Gap of a valence-bond solid of spin 7/2

An infinite chain repeats the sites A, B, of spins 7/2, 7/2. H = Σhᵢ has P(6) + P(7) on AB and P(3) + P(4) + P(5) + P(6) + P(7) on BA, where P(J) projects two neighbours on total spin J. Bound the bulk gap Δ.

All bounds are rounded outwards (lower ones down, upper ones up). The factor after “at least” comes from the printed bounds, and is rounded down.

The ground state Ω has n = 2, 5 spin-½ singlets on AB, BA, which caps J at 5, 2, and is unique by the AKLT argument. With x = Sᵢ·Sᵢ₊₁:
AB, BA: J = 0, 1, 2, 3, 4, 5, 6, 7 has x = −63/4, −59/4, −51/4, −39/4, −23/4, −3/4, 21/4, 49/4

Upper bounds. The single mode ΣuᵢSᵢᶻΩ is orthogonal to Ω. Sᵢᶻ raises a bond's total spin J by at most 1, so the bond costs K|uᵢ − uᵢ₊₁|², with K the product of the top J's probability, the mean squared matrix element and the first penalty. Correlations are ⟨SᵢᶻSⱼᶻ⟩ = (Sᵢ+1)(Sⱼ+1)/3 times −n/(n+2) for each bond between.
bond | J: probability | squared element | K | −n/(n+2)
AB | 0: 1/16, 1: 135/784, 2: 375/1568, 3: 55/224, 4: 297/1568, 5: 143/1568 | 5 → 6: 14/11 | 13/112 | −1/2
BA | 0: 1/4, 1: 27/56, 2: 15/56 | 2 → 3: 11/4 | 165/224 | −5/7
For uᵢ = (−1)ⁱ a cell has energy 191/56 and squared norm 51, so Δ ≤ 191/2856. Optimizing a plane wave that alters Ω's matrix-product tensors on 1, 2 sites (27, 246 parameters, 0.3 s) gives Δ ≤ 0.0518, 0.0312 at a phase per cell of 0. On 1 site, waves with Sᶻ = 0, 1, 2 give 0.0518, 0.0518, 0.143.

On three sites the penalized spins of the two bonds overlap by 6j symbols. The lowest sectors of h₁ + h₂ with several states in which both bonds can be penalized:
sites | total spin | bond spins | overlaps | least nonzero level
ABA | 5/2 | 6 × 3,4,5,6 | [[√1001/66,√195/66,√55/132,1/132]] | (E − 1)³(18E² − 36E + 13) = 0, E = (6 − √10)/6
ABA | 7/2 | 6,7 × 3,4,5,6,7 | [[17√91/264,√13/8,53√143/3432,1/24,√195/3432], [7√105/264,7√15/264,7√165/3432,√195/3432,1/3432]] | 1/6
ABA | 9/2 | 6,7 × 3,4,5,6,7 | [[7√13/66,5√7/22,5√143/156,17/132,√78/429], [7√6/33,5√546/429,5√66/429,√78/429,1/429]] | (E − 1)³(99E² − 198E + 91)(18E² − 36E + 1) = 0, E = (6 − √34)/6
ABA | 11/2 | 6,7 × 3,4,5,6,7 | [[−7√2/66,13√6/66,√2002/78,19/66,√3315/858], [7√6630/858,3√2210/286,√39270/858,√3315/858,3/286]] | (E − 1)³(E − 2)(99E² − 198E + 58) = 0, E = (33 − √451)/33
ABA | 13/2 | 6,7 × 3,4,5,6,7 | [[−2√102/33,0,√255255/858,1/2,3√65/143], [√6630/143,√9282/143,√3927/143,3√65/143,5/143]] | 1
ABA | 15/2 | 6,7 × 4,5,6,7 | [[−3√85/44,√15015/572,29/44,√40755/572], [√138567/572,3√133/52,√40755/572,5/52]] | 1
ABA | 17/2 | 6,7 × 5,6,7 | [[−√247/26,1/2,√65/13], [√95/13,√65/13,3/13]] | 1
BAB has the same least levels as ABA.
Over all sectors, listed or not, the nonzero levels are at least 0.0281 on ABA and BAB. As H² ≥ Σ(hᵢ + hᵢ₊₁)² − Σhᵢ², and h² is at most its largest weight times h, H² ≥ γH holds with γ, set by AB, equal to 0.0281 + 0.0281 − 1, which is not positive.

Lower bounds. Let εₘ be the least nonzero level of m consecutive terms with open ends. Terms more than 1 apart commute, so their products are ≥ 0, and ‖h‖ ≤ 1. Squaring the block and adding its translates, as Knabe did, then gives Δ ≥ (mεₘ − 1)/(m − 1), which no length below makes positive. More flexibly, a semidefinite program makes Σᵢⱼhᵢhⱼ/(m − |i − j|) − γΣhᵢ/m + Y⊗1 − 1⊗Y ≥ 0 on the block, where Y acts on the excited states of m − 1 terms, within each total spin. Over all translates Y cancels and only distant products are missing, so H² ≥ γH and Δ ≥ γ.
m | largest matrix | εₘ ≥ | its total spin and sites | unknowns in Y | γ | seconds
2 | 8 | 0.0281 | 9/2, ABA | 7 | fails (≈ −0.94) | 0.1
3 | 43 | 0.0249 | 2, ABAB | 272 | fails (≈ −0.11) | 1
4 | 280 | 0.0286 | 9/2, ABABA | – | not run | 0.8

So Δ ≤ 0.0312, and none of these lower bounds is positive. The bound from the best explicit u above is too high by a factor of at least 2.1.